Weighted clusters for the SU(6) Heisenberg model on the checkerboard lattice, J = (1, 1)

SU(6) spins, each with six colours, sit on the infinite checkerboard lattice (a square lattice with both diagonals in every other square). Its 2D cell has two sites (A1, A2), and A2(1,0) is A2 shifted by (1,0) cells. Each cell's six bonds form two symmetry classes:
class 1, J₁ = 1: A1–A2, A1–A2(1,0), A1–A2(0,1), A1–A2(1,1) (making a connected net)
class 2, J₂ = 1: A1–A1(0,1), A2–A2(1,0) (making chains)
H = Σ J Pᵢⱼ counts each bond once. Pᵢⱼ swaps two sites' colours. Bound the ground-state energy per site, e.

Bounds are rounded outwards (lower ones down, upper ones up), and a tiny safety margin can shift even round values. Unless stated otherwise, gaps and percentages come from the printed numbers.

Let p₁, p₂ be the means of ⟨P⟩ over each class. Then e = 2p₁ + p₂. The contents of Young diagrams with at most six rows show 4p₁ + 2p₂ ≥ −5 on a six-arm star (A1, A2, A1(0,1), A1(0,−1), A2(1,0), A2(0,1), A2(1,1)). Multiplying by 0.5 gives e ≥ −2.5000.

Any state bounds e from above. These repeat a unit along the given cell vectors, perhaps with commuting or disjoint gates on top, so that interval arithmetic can evaluate them on the infinite lattice.
optimized unit | repeated by | e ≤
four unentangled spins | (1,1) (1,−1) | 10⁻⁶
one 6-site cluster | (1,1) (1,−2) | −1.25 + 10⁻⁶
two 6-site clusters joined by six 2-site gates | (2,−2) (1,2) | −1.2567

For Anderson's cluster bound, spread one cell's total couplings, 4 for p₁ and 2 for p₂, over the matching terms in a cluster, to make an operator W. Averaged over its symmetry copies, ⟨W⟩ = 2e in the ground state, so e ≥ λ/2 for its lowest eigenvalue λ. The weights can be tuned, and other terms added with weights that cancel over equivalent places, since neither changes that average. These are four of 28 clusters tried with tuned weights, each the best trade-off of bound and simplicity in its size range, except III, picked as a weaker contrast:
I, a triangle: A1, A2, A1(0,−1)
II, A1 with its six neighbours: A1, A1(0,1), A1(0,−1), A2, A2(1,0), A2(0,1), A2(1,1)
III, a triangle with four of its ten neighbours: A1, A2, A1(0,−1), A2(0,1), A2(0,−1), A1(0,1), A1(0,−2)
IV, A1 with its six neighbours and two further sites: A1, A1(0,1), A1(0,−1), A2, A2(1,0), A2(0,1), A2(1,1), A1(1,0), A1(−1,0)

The table has certified lower bounds on e, with the number of free weights in brackets. The gap is from a row's best bound to the best trial state's energy, relative to 1.7567, that state's depth below the infinite-temperature energy 0.5.
cluster | sites | bonds by class | equal weights | tuned weights | added pair terms | added three-site terms | gap | seconds
I | 3 | 2+1 | −3.0001 | none free | none free | not run | 99% | <0.1
II | 7 | 8+4 | −2.7501 | −2.5001 (2) | none free | −2.5001 (4) | 71% | 0.5
III | 7 | 6+3 | −2.8165 | −2.7858 (3) | −2.7858 (4) | −2.7858 (8) | 87% | 0.6
IV | 9 | 12+4 | −2.3446 | −2.1874 (3) | −2.1792 (6) | not run | 53% | 1
On IV, tuned weights close 14% of the gap from −2.3446 and added pair terms 0.75%.

Number the sites of IV from 1 to 9. Each row's terms share its weight evenly.
for | terms | equal weight | mean in a ground state of that W | tuned weight
p₁ | 1–4, 1–5, 1–6, 1–7 | 4/3 | −0.638 | 1.9
p₁ | 2–6, 2–7, 3–4, 3–5 | 4/3 | −0.975 | 0.3
p₁ | 4–9, 5–8, 6–9, 7–8 | 4/3 | −0.663 | 1.8
p₂ | 1–2, 1–3 | 1 | −0.726 | 1.1
p₂ | 4–5, 6–7 | 1 | −0.927 | 0.9
Equal weights let p₁ be −0.975 on 2–6 but −0.638 on the equivalent 1–4. Tuning gives these two terms the weights 0.075 and 0.48, and both means become −0.649 in a mixture of the tuned W's lowest states. For the Young diagrams [2,2,2,1,1,1], [3,2,1,1,1,1], [4,1,1,1,1,1], [2,2,2,2,1], [3,2,2,1,1], W's lowest levels are −4.3764, −4.3036, −4.1575, −4.1157, −3.9117, and no other sector goes below the least of them. With these rounded weights, interval Cholesky factorization proves W ≥ −4.3765, so e ≥ −2.1883. The table's −2.1874 comes from a separate certificate, with the weights tuned to seven decimals.

That optimum still tells apart operators that the lattice makes equivalent. Added terms equalize the sets (a) and (b) in turn, each the best of up to four tried, using two of the three further free weights.
set | added terms | mean just before its turn | weight
(a) | P on 2–8, 2–9, 3–8, 3–9 | 0.133 | 0.147
(a) | P on 4–7, 5–6 | −0.008 | −0.147
(b) | P on 2–4, 2–5, 3–6, 3–7 | −0.357 | −0.331
(b) | P on 4–8, 5–9, 6–8, 7–9 | −0.300 | 0.331
The five earlier weights are now 2.982, −0.073, 1.091, 1.657, 0.343. With this rounding, W ≥ −4.3588, so e ≥ −2.1794, a gain of 0.0089. With unrounded weights, the two steps bring 34% and 66% of the gain. The table's −2.1792 comes from a separate certificate, with all six free weights tuned to seven decimals.

The best lower bound is the table's entry for IV with added pair terms, whose certificate isn't printed. So −2.1792 ≤ e ≤ −1.2567, which is 1.2567 to 2.1792 below the unentangled state's 0.
uncertified mean | optimum of cluster IV | best trial state | difference × coefficient in e
p₁ | −0.6493 | −0.4111 | 0.4764
p₂ | −0.8805 | −0.4347 | 0.4458
The last column adds up to 0.9222, which differs from cluster IV's gap of 0.9225 owing to rounding.

Retuning cluster II, without added terms, at other values of J₂ gives these bounds, beside its uncertified means:
J₂ | e ≥ | p₁ | p₂
0.25 | −1.9376 | −0.88 | −0.75
0.5 | −2.1251 | −0.88 | −0.75
0.75 | −2.3126 | −0.88 | −0.75
1.25 | −2.7501 | −0.75 | −1.00
1.5 | −3.0001 | −0.75 | −1.00
2 | −3.5001 | −0.75 | −1.00
Used as a trial state at another J₂, the original ground state has energy e + (p₂)(J₂ − 1), which can't be below that row's bound. Since e ≤ −1.2567, J₂ = 0.25 gives p₂ ≤ (−1.9376 + 1.2567)/(−0.75) ≤ 0.908.